Completing the square for a quadratic-plus-cubic potential on the line

(a) A particle on the line has H = −d²/dx² + V with V = |x|³/4 + x² (ħ²/2m = 1). E₀ is its lowest energy. Bound E₀ from below by factorizing H, and from above by a trial state.
(b) As in (a), with V = |x|³/2 + x².
(c) As in (a), with V = |x|³ + x².

Bounds are rounded outwards (lower ones down, upper ones up). Gaps, and the percentages by which bounds miss, come from the rounded numbers as printed.

(a) The ground state has no node, so work among even states. By symmetry all formulas are written for x > 0.

For real W(x), integrating ‖ψ′ + Wψ‖² by parts gives H = A†A + U, with A = d/dx + W and U = V + W′ − W² (W(0) = 0 leaves no boundary term). As A†A ≥ 0, E₀ ≥ inf U, and a number lies under U if the difference can be written with no negative term.

With W = ax, U = x³/4 + (1 − a²)x² + a, and inf U is largest near a = 1.12. For W = 9x/8,
  W′ = 9/8 and W² = 81x²/64
  U = x³/4 − 17x²/64 + 9/8
  U − 27/25 = x³/4 − 17x²/64 + 9/200 = (x − 7/10)²(x/4 + 29/380) + (49/6080)(x − 34/35)² ≥ 0
so E₀ ≥ 27/25 = 1.08.

Upper bound. The mean energy of any trial state is at least E₀. The state ψ = e^(−a²x²/2) has ⟨xⁿ⁺²⟩/⟨xⁿ⟩ = (n + 1)/(2a²) and ⟨x⟩ = 1/(√π·a), and kinetic energy a²/2. So ⟨H⟩ = a²/2 + 1/(4√π·a³) + 1/(2a²), which has a minimum near a = 1.09, and a = 11/10 gives E₀ ≤ 121/200 + 250/(1331√π) + 50/121 < 1.1242.

So 1.0800 ≤ E₀ ≤ 1.1242, a gap of 3.9% of the zero-point energy. Numerically (uncertified) E₀ ≈ 1.12330. On the same scale the lower bound misses it by 3.9%, and the upper by 0.080%. In the numerical state, ⟨A†A⟩ makes up 4% of E₀ − 27/25 and ⟨U − 27/25⟩ the other 96%.

(b) With W = ax, U = x³/2 + (1 − a²)x² + a, and inf U is largest near a = 1.22. For W = 5x/4,
  W′ = 5/4 and W² = 25x²/16
  U = x³/2 − 9x²/16 + 5/4
  U − 293/256 = x³/2 − 9x²/16 + 27/256 = (x − 3/4)²(x/2 + 3/16) ≥ 0
so E₀ ≥ 293/256 > 1.1445.

Upper bound. The state ψ = e^(−a²x²/2) has ⟨xⁿ⁺²⟩/⟨xⁿ⟩ = (n + 1)/(2a²) and ⟨x⟩ = 1/(√π·a), and kinetic energy a²/2. So ⟨H⟩ = a²/2 + 1/(2√π·a³) + 1/(2a²), which has a minimum near a = 1.15, and a = 7/6 gives E₀ ≤ 49/72 + 108/(343√π) + 18/49 < 1.2256.

So 1.1445 ≤ E₀ ≤ 1.2256, a gap of 6.6% of the zero-point energy. Numerically (uncertified) E₀ ≈ 1.22363. On the same scale the lower bound misses it by 6.5%, and the upper by 0.16%. In the numerical state, ⟨A†A⟩ makes up 3% of E₀ − 293/256 and ⟨U − 293/256⟩ the other 97%.

(c) With W = ax, U = x³ + (1 − a²)x² + a, and inf U is largest near a = 1.38. For W = 4x/3,
  W′ = 4/3 and W² = 16x²/9
  U = x³ − 7x²/9 + 4/3
  U − 5/4 = x³ − 7x²/9 + 1/12 = x(x − 1/2)² + (2/9)(x − 9/16)² + 5/384 ≥ 0
so E₀ ≥ 5/4 = 1.25.

Upper bound. The state ψ = e^(−a²x²/2) has ⟨xⁿ⁺²⟩/⟨xⁿ⟩ = (n + 1)/(2a²) and ⟨x⟩ = 1/(√π·a), and kinetic energy a²/2. So ⟨H⟩ = a²/2 + 1/(√π·a³) + 1/(2a²), which has a minimum near a = 1.24, and a = 5/4 gives E₀ ≤ 25/32 + 64/(125√π) + 8/25 < 1.3902.

So 1.2500 ≤ E₀ ≤ 1.3902, a gap of 10% of the zero-point energy. Numerically (uncertified) E₀ ≈ 1.38743. On the same scale the lower bound misses it by 9.9%, and the upper by 0.20%. In the numerical state, ⟨A†A⟩ makes up 11% of E₀ − 5/4 and ⟨U − 5/4⟩ the other 89%.